Grand potential of free fermions on a two-dimensional net with coordination 4 at T = 1

The infinite net has sites A, B, C and D in each cell (r₁,r₂). The bonds are A–B, A–C, A–C(0,−1), A–D(−1,−1), B–C, B–D, B–D(0,−1), C–D and their translates, where a bare letter means cell 0. Spinless fermions hop with the one-particle matrix h, whose elements are −1 on every bond, with site energies 1 on A, D and −1 on B, C measured from the chemical potential. With Boltzmann's constant 1, bound W = −T ln 2 − Ω, where Ω is the grand potential per site.

Bounds are rounded outwards (lower ones down, upper ones up), and the gaps between them come from the printed numbers.

Over h's eigenvalues ε, Ω = ⟨ε⟩/2 − T⟨ln 2cosh(ε/2T)⟩. So W is the mean of g(x) = ln cosh((1/2)√x) over the spectrum of x = h². As a sum of T ln(1 + x/ν²) over Matsubara frequencies ν, g has derivatives of alternating sign. The largest absolute row sum of h is 5, so x ≤ 25.

Summing the squares in a row of hᵏ gives the diagonal of h²ᵏ.
At A and D, h²: 5×1² = 5; h⁴: 5² + 3×2² + 8×1² = 45; h⁶: 11² + 2×10² + 9² + 5² + 4² + 3² + 6×2² + 5×1² = 481; h⁸: 45² + 2×26² + 5×16² + 4×14² + 8² + 7×4² + 16×2² + 4×1² = 5685.
At B and C, h²: 5×1² = 5; h⁴: 5² + 4² + 2² + 8×1² = 53; h⁶: 12² + 2×11² + 10² + 9² + 2×4² + 3×3² + 2×2² + 11×1² = 645; h⁸: 53² + 48² + 30² + 2×20² + 2×16² + 4×14² + 10² + 8² + 6×4² + 16×2² + 4×1² = 8437.

For k = 0, 1, …, the moments mₖ = ⟨xᵏ⟩ begin 1, 5, 49, 563, 7061, 94025, 1307509, 18784183. The means of (25 − x)xᵏ begin 20, 76, 662, 7014, 82500, 1043116.

A Gauss, Radau or Lobatto rule replaces the spectrum by a few weighted nodes with the same moments up to order K, fixing none, one or both ends of x's range as nodes. The others are the roots of a polynomial that is orthogonal under the weight which vanishes at those ends. The rule integrates a Hermite interpolant of g, whose remainder has one sign, so rules with a node at 0 give lower bounds and the others upper bounds.
K = 1: Lobatto gives (4/5) g(0) + (1/5) g(25), so W ≥ 0.362.
   Gauss gives g(5), so W ≤ 0.527.
K = 2: Radau gives (24/49) g(0) + (25/49) g(49/5), so W ≥ 0.466.
   Radau gives (50/53) g(19/5) + (3/53) g(25) ≈ 0.391 + 0.103, so W ≤ 0.494.
K = 3: Lobatto gives 0.4510 g(0) + 0.5356266 g(331/38) + 0.013376 g(25) ≈ 0 + 0.44643 + 0.02426, so W ≥ 0.4706.
   Gauss, from the roots of 4x² − 53x + 69, gives 0.6574 g((53 − √1705)/8) + 0.3426 g((53 + √1705)/8) ≈ 0.1136 + 0.3615, so W ≤ 0.4751.
K = 4: Radau, from the roots of 207x² − 3859x + 14510, gives 0.3693 g(0) + 0.422663 g(5.22379) + 0.208075 g(13.4187) ≈ 0 + 0.230987 + 0.242149, so W ≥ 0.47313.
   Radau, from the roots of 1866x² − 22492x + 23705, gives 0.611837 g(1.16690) + 0.383895 g(10.8867) + 0.0042683 g(25) ≈ 0.085215 + 0.381146 + 0.007741, so W ≤ 0.47411.
K = 5: Lobatto, from the roots of 23705x² − 406683x + 1354701, gives 0.350744 g(0) + 0.396799 g(4.52414) + 0.251178 g(12.6319) + 0.00127899 g(25) ≈ 0 + 0.19164 + 0.27934 + 0.00232, so W ≥ 0.47330.
   Gauss, from the roots of 2679x³ − 61071x² + 335231x − 191953, gives 0.50629 g(0.64661) + 0.362392 g(7.63383) + 0.1313187 g(14.51576) ≈ 0.039864 + 0.271619 + 0.162013, so W ≤ 0.47350.
K = 6: Radau, from the roots of 191953x³ − 5133499x² + 38145091x − 66865931, gives 0.2933 g(0) + 0.303671 g(2.53691) + 0.3084936 g(9.073628) + 0.094525839 g(15.132987) ≈ 0 + 0.0875654 + 0.2656086 + 0.1202507, so W ≥ 0.473424.
   Radau, from the roots of 5939411x³ − 128565663x² + 660886067x − 338795047, gives 0.489104 g(0.575315) + 0.3524410 g(7.093552) + 0.1581125 g(13.97733) + 0.0003425 g(25) ≈ 0.0343614 + 0.2487984 + 0.1896835 + 0.0006211, so W ≤ 0.473465.

Gaps are relative to the last row's midpoint, W ≈ 0.473.
K | W ≥ | W ≤ | gap/W
6 | 0.473424 | 0.473465 | 0.0087%
7 | 0.4734339 | 0.4734438 | 0.0021%
8 | 0.4734407 | 0.4734426 | 0.00040%
9 | 0.47344109 | 0.47344153 | 9.3×10⁻⁵%
These rules and 20 exact moments took 0.1 s. The high-temperature series begins 5/8 − 49/192 + 563/2880 − 120037/645120 ≈ 0.3792. Over a range of T, K = 8 gives:
T | W ≥ | W ≤
4 | 0.152442 | 0.152443
2 | 0.285558 | 0.285559
1 | 0.473440 | 0.473443
1/2 | 0.65287 | 0.65323
1/4 | 0.7741 | 0.7795

Now reverse the hopping's sign on the A–D(−1,−1) and B–D(0,−1) bonds.
At A and D, h²: 5×1² = 5; h⁴: 5² + 2×2² + 8×1² = 41; h⁶: 2×10² + 9² + 7² + 5² + 3×2² + 6×1² = 373.
At B and C, h²: 5×1² = 5; h⁴: 5² + 4² + 8×1² = 49; h⁶: 12² + 11² + 10² + 9² + 7² + 2² + 14×1² = 513.
The moments become 1, 5, 45, 443, 4509, 46925, …, first differing at m₂. With the same K for both models, it takes K = 3 to prove that this lowers Ω, by W ≥ 0.4771 against the old bound, W ≤ 0.4751.